Heat-bath dynamics of the Blume–Emery–Griffiths chain

Each site of an infinite chain has a spin +, 0 or −. A configuration's weight has a factor 2 for each bond ++ or −−, 1/4 for each bond +− or −+ and 4 for each spin 0. At rate 1 each site is redrawn given all the others. Bound the generator's gap Δ in equilibrium.

All bounds are rounded outwards (lower ones down, upper ones up). The percentage width comes from the printed bounds, as does the percentage after “at least”, which is rounded down.

Minus the generator is H = Σhᵢ, with projectors hᵢ = 1 − (conditional average over site i). In each context, with a dot for that site, the odds of +:0:− are
64:64:1 in +·+
8:16:1 in +·0 0·+
1:8:1 in +·− −·+
1:4:1 in 0·0
1:16:8 in 0·− −·0
1:64:64 in −·−

Path coupling gives Δ ≥ κ if a one-site difference between two copies always heals faster, by κ, than it spreads. The difference heals at rate 1, and spreads at the total variation by which it shifts a neighbour's law. When the site beyond is +, 0, −, that is:
difference | either side | worst total
+/0 | 568/3225, 23/150, 11/50 | 11/25
+/− | 511/1290, 7/25, 511/1290 | 511/645
0/− | 11/50, 23/150, 568/3225 | 11/25
So κ = 1 − 511/645 = 134/645.

H² is H plus anticommutators, and only nearby ones can be negative. They obey {hᵢ,hⱼ} ≥ −c(hᵢ + hⱼ), with c the largest canonical correlation below 1 between the two sites, given the rest. The leading cases, one for each nonzero value:
context | joint weights | c²
+··+ | [[64,64,1], [64,128,8], [1,8,1]] | 0.0486
+··0 | [[64,128,8], [64,256,64], [1,16,8]] | 0.0678
+··− | [[64,512,64], [64,1024,512], [1,64,64]] | 0.0704
0··0 | [[8,16,1], [16,64,16], [1,16,8]] | (5625x − 4)(625x − 49) = 0, x = 49/625
So c ≤ 0.28: H² ≥ (1 − 2c)H gives Δ ≥ 0.44.

The transfer matrix on +, 0, − is [[8,16,1], [4,16,4], [1,16,8]]/4. From (4x − 7)(4x² − 25x + 4) = 0 its top eigenvalue is (25 + √561)/8, with left vector (1, 3.836, 1) and right (1, 0.9589, 1). Unrounded, these give P(++) = 0.0579, P(+0) = 0.1110, P(+−) = 0.0072, P(0+) = 0.1110, P(00) = 0.4258, P(0−) = 0.1110, P(−+) = 0.0072, P(−0) = 0.1110, P(−−) = 0.0579.

Upper bounds. A test function Σₓe^(ikx)uₓ gives Δ ≤ f/S, its Dirichlet form over its variance, per site. Below, [w] is 1 where the string w occurs and 0 elsewhere. For u = spin at k = 0, f sums probability × rate × |change|² over one direction of each move that contributes: +(0→+)+ 0.01902 × 64/129 × 1; +(0→+)0 0.07296 × 8/25 × 1; +(0→+)− 0.01902 × 1/10 × 1; +(−→+)+ 0.0002972 × 64/129 × 4; +(−→+)0 0.004560 × 8/25 × 4; +(−→+)− 0.002378 × 1/10 × 4; +(−→0)+ 0.0002972 × 64/129 × 1; +(−→0)0 0.004560 × 16/25 × 1; +(−→0)− 0.002378 × 4/5 × 1; 0(0→+)+ 0.07296 × 8/25 × 1; 0(0→+)0 0.2798 × 1/6 × 1; 0(0→+)− 0.07296 × 1/25 × 1; 0(−→+)+ 0.004560 × 8/25 × 4; 0(−→+)0 0.06996 × 1/6 × 4; 0(−→+)− 0.03648 × 1/25 × 4; 0(−→0)+ 0.004560 × 16/25 × 1; 0(−→0)0 0.06996 × 2/3 × 1; 0(−→0)− 0.03648 × 16/25 × 1; −(0→+)+ 0.01902 × 1/10 × 1; −(0→+)0 0.07296 × 1/25 × 1; −(0→+)− 0.01902 × 1/129 × 1; −(−→+)+ 0.002378 × 1/10 × 4; −(−→+)0 0.03648 × 1/25 × 4; −(−→+)− 0.01902 × 1/129 × 4; −(−→0)+ 0.002378 × 4/5 × 1; −(−→0)0 0.03648 × 16/25 × 1; −(−→0)− 0.01902 × 64/129 × 1. S is the Fourier sum of the covariances at all distances, and both come from unrounded values. The best few distinct bounds from each length of string, with k the best multiple of π/2 or π/3 for each u:
u | mean | covariance at distance 0, 1, … | k | S | f | Δ ≤
spin | 0 | 0.352, 0.101, 0.0291 | 0 | 0.6366 | 0.2982 | 0.469
[+] | 0.176 | 0.145, 0.0269, 0.00732 | 0 | 0.2193 | 0.1308 | 0.597
[0] | 0.648 | 0.228, 0.00616, 0.000166 | 0 | 0.2408 | 0.2251 | 0.935
[+] − [0] | −0.472 | 0.601, 0.0392, 0.00766 | 0 | 0.701 | 0.581 | 0.829
[++] | 0.0579 | 0.0545, 0.0157, 0.00290 | 0 | 0.09389 | 0.09223 | 0.983
[00] | 0.426 | 0.244, 0.0986, 0.00266 | 0 | 0.447 | 0.478 | 1.07
[+++] | 0.0190 | 0.0187, 0.00589, 0.00169 | 0 | 0.0347 | 0.0483 | 1.40
[000] | 0.280 | 0.202, 0.106, 0.0426 | 0 | 0.500 | 0.611 | 1.23
Optimizing u on 2, 3, 4, 5 sites (6, 18, 54, 162 parameters, 0.2 s) gives Δ ≤ 0.4685, 0.4682, 0.4682, 0.4682 at k = 0.

Lower bounds. Let εₘ be the least nonzero level of m consecutive terms with the worst fixed boundary. Terms more than 1 apart commute, so their products are ≥ 0, and ‖h‖ ≤ 1. Squaring the block and adding its translates, as Knabe did, then gives Δ ≥ (mεₘ − 1)/(m − 1). A semidefinite program also finds a γ for which H² − γH splits into positive m-term pieces and positive distant products, so Δ ≥ γ.
m | largest matrix | εₘ ≥ | that boundary | Knabe | unknowns in the program | γ | seconds
2 | 9 | 18/25 | 0…0 | 11/25 | 27 | 0.450 | 0.07
3 | 27 | 0.6136 | 0…0 | 0.4204 | 324 | 0.4646 | 0.2
4 | 81 | 0.5630 | 0…0 | 0.417 | – | not run | 0.05
5 | 243 | 0.5349 | 0…0 | 0.418 | – | not run | 0.3

So 0.4646 ≤ Δ ≤ 0.4682, a width of 0.77% of the upper bound. The level ε₅ exceeds Δ by at least 14%.